Eight strictly correlated electrons in a Gaussian dot

In the continuous plane, eight electrons have a density ρ ∝ exp(−r²). Pairs at distance d repel with w = 1/d − 1/√(d² + 16). V is the least mean repulsion of any plan, a joint distribution of the 8 positions with density ρ.

Bounds on V are rounded outwards (lower ones down, upper ones up), and percentages come from the printed numbers unless stated otherwise.

A first bound uses only ∫r²ρ = 8·1 = 8. As Σ_{i<j} d² = 8Σ|r_i|² − |Σr_i|², the mean d² of the 28 pairs is at most (2/7)·8 ≈ 2.29, and since w is falling and convex in d², V is at least 28 times w at that d²: V ≥ 11.9.

Upper bounds. The mean number N(r) within r is 1, 2, … at r = 0.365, 0.536, 0.686, 0.833, 0.990, 1.18, 1.44. Cut ρ into 1600 thin annuli of equal weight, deal them into 200 equally likely configurations, optimize each one's angles and rotate it at random. Placing electrons at N(r) = t, 1 + t, 2 + t, … for 0 < t < 1 gives V ≤ 17.366, the zigzag t, 2 − t, 2 + t, 4 − t, 4 + t, … gives 17.243, and annealing the deal gives 17.211 (6 s).

Lower bounds. Suppose w ≥ g = u(r) + u(r′) + Σ_{l≤L} K_l(r, r′) cos lθ at all radii and mutual angles θ, where each kernel K_l is positive semidefinite. Summed over all pairs and self-pairs, its term is a sum of squared multipole moments, which average at least those of ρ (zero for l > 0). So V ≥ 7∫ρu + ½∬ρρK₀ − ½Σ∫ρK_l(r, r). A semidefinite program finds g in 18 radial splines, and interval arithmetic checks it everywhere, lowering it slightly where needed. Gaps to the best plan are relative to its repulsion:
L | unknowns | V ≥ | gap | time | g at r = r′ = 0.83
0 | 171 | 11.657 | 32% | 5 s | 0.372
1 | 342 | 15.696 | 8.8% | 6 s | 0.603 + 0.319 cos θ
2 | 513 | 16.850 | 2.1% | 6 s | 0.736 + 0.502 cos θ + 0.138 cos 2θ
3 | 684 | 17.150 | 0.35% | 9 s | 0.812 + 0.614 cos θ + 0.218 cos 2θ + 0.057 cos 3θ
4 | 855 | 17.177 | 0.20% | 10 s | 0.843 + 0.660 cos θ + 0.253 cos 2θ + 0.082 cos 3θ + 0.016 cos 4θ
6 | 1197 | no gain | 0.20% | 13 s | 0.843 + 0.660 cos θ + 0.254 cos 2θ + 0.082 cos 3θ + 0.016 cos 4θ
Terms of g under 0.0005 in size are left out.

So 17.177 ≤ V ≤ 17.211. What follows is uncertified. In the best plan, multipole fluctuations account for 8% of the unrounded gap (l = 0), 16% (l = 1), 8% (l = 2) and 4% (l = 3). The rest is any other l, w − g on the plan's pairs, and discretization.

The bound's derivative approximates the Kantorovich potential v = δV/δρ; a trap −v would balance the repulsion. The last three columns are averages over the best plan, for an electron at r and for the count within r:
r | N(r) | ρ | v − v(1.9) | outward force | distance to nearest neighbour | count's variance
0.16 | 0.20 | 2.5 | 5.43 | 1.4 | 0.70 | 0.16
0.28 | 0.60 | 2.4 | 5.18 | 2.4 | 0.69 | 0.24
0.43 | 1.35 | 2.1 | 4.74 | 3.5 | 0.69 | 0.23
0.55 | 2.09 | 1.9 | 4.29 | 4.0 | 0.71 | 0.47
0.67 | 2.89 | 1.6 | 3.79 | 4.2 | 0.71 | 0.12
0.78 | 3.65 | 1.4 | 3.32 | 4.2 | 0.77 | 0.30
0.89 | 4.38 | 1.2 | 2.86 | 4.2 | 0.79 | 0.54
1 | 5.06 | 0.94 | 2.41 | 4.0 | 0.81 | 0.87
1.2 | 6.10 | 0.60 | 1.69 | 3.3 | 0.90 | 0.09
1.3 | 6.52 | 0.47 | 1.37 | 3.0 | 0.94 | 0.28
1.6 | 7.38 | 0.20 | 0.581 | 2.2 | 1.2 | 0.43
1.9 | 7.78 | 0.069 | 0 | 1.6 | 1.4 | 0.19

How closely the rounded series for g follow w at r = r′ = 0.83 (rounded and not yet lowered, they can slightly exceed it):
θ | w | L = 1 | L = 2 | L = 4 | L = 6
15° | 4.366 | 0.911 | 1.340 | 1.766 | 1.766
30° | 2.079 | 0.879 | 1.240 | 1.533 | 1.534
45° | 1.327 | 0.829 | 1.091 | 1.236 | 1.236
60° | 0.960 | 0.763 | 0.918 | 0.957 | 0.956
75° | 0.747 | 0.686 | 0.746 | 0.745 | 0.744
90° | 0.612 | 0.603 | 0.598 | 0.606 | 0.605
105° | 0.522 | 0.520 | 0.487 | 0.519 | 0.518
120° | 0.460 | 0.444 | 0.416 | 0.461 | 0.460
150° | 0.392 | 0.327 | 0.370 | 0.390 | 0.390
180° | 0.372 | 0.284 | 0.372 | 0.370 | 0.371

Each program's dual is a relaxed pair distribution. In any plan 8 + 2⟨Σ_{i<j} cos lθ⟩ is a mean square, but these distributions need to keep it nonnegative only for l ≤ L:
l | L = 1 | L = 2 | L = 4 | L = 6 | plan
1 | 0.5 | 0.04 | 0.1 | 0.1 | 0.1
2 | −42 | 1.9 | 1.1 | 1.2 | 1.1
3 | 28 | −30 | 4 | 4 | 2.9
4 | 46 | 34 | 1.0 | 0.7 | 0.8
5 | −20 | 3 | 11 | 13 | 12
6 | −14 | 26 | 20 | 23 | 14

Some of the plan's configurations, as radii and angles from the outermost, with their repulsion before rounding:
1.8 at 0°, 1.7 at 90°, 0.88 at 193°, 0.88 at 259°, 0.69 at 325°, 0.67 at 127°, 0.60 at 45°, 0.11 at 229°: repulsion 16.7
1.7 at 0°, 1.4 at 80°, 0.97 at 252°, 0.94 at 184°, 0.71 at 316°, 0.63 at 122°, 0.51 at 36°, 0.20 at 227°: repulsion 17.2
1.8 at 0°, 1.3 at 80°, 1.1 at 239°, 0.92 at 171°, 0.81 at 307°, 0.54 at 20°, 0.48 at 112°, 0.25 at 240°: repulsion 17.1
1.6 at 0°, 1.2 at 74°, 1.2 at 238°, 0.97 at 170°, 0.80 at 303°, 0.49 at 114°, 0.46 at 17°, 0.30 at 232°: repulsion 17.4
1.3 at 0°, 1.3 at 117°, 1.1 at 290°, 1.1 at 187°, 0.75 at 58°, 0.57 at 239°, 0.37 at 339°, 0.35 at 137°: repulsion 17.7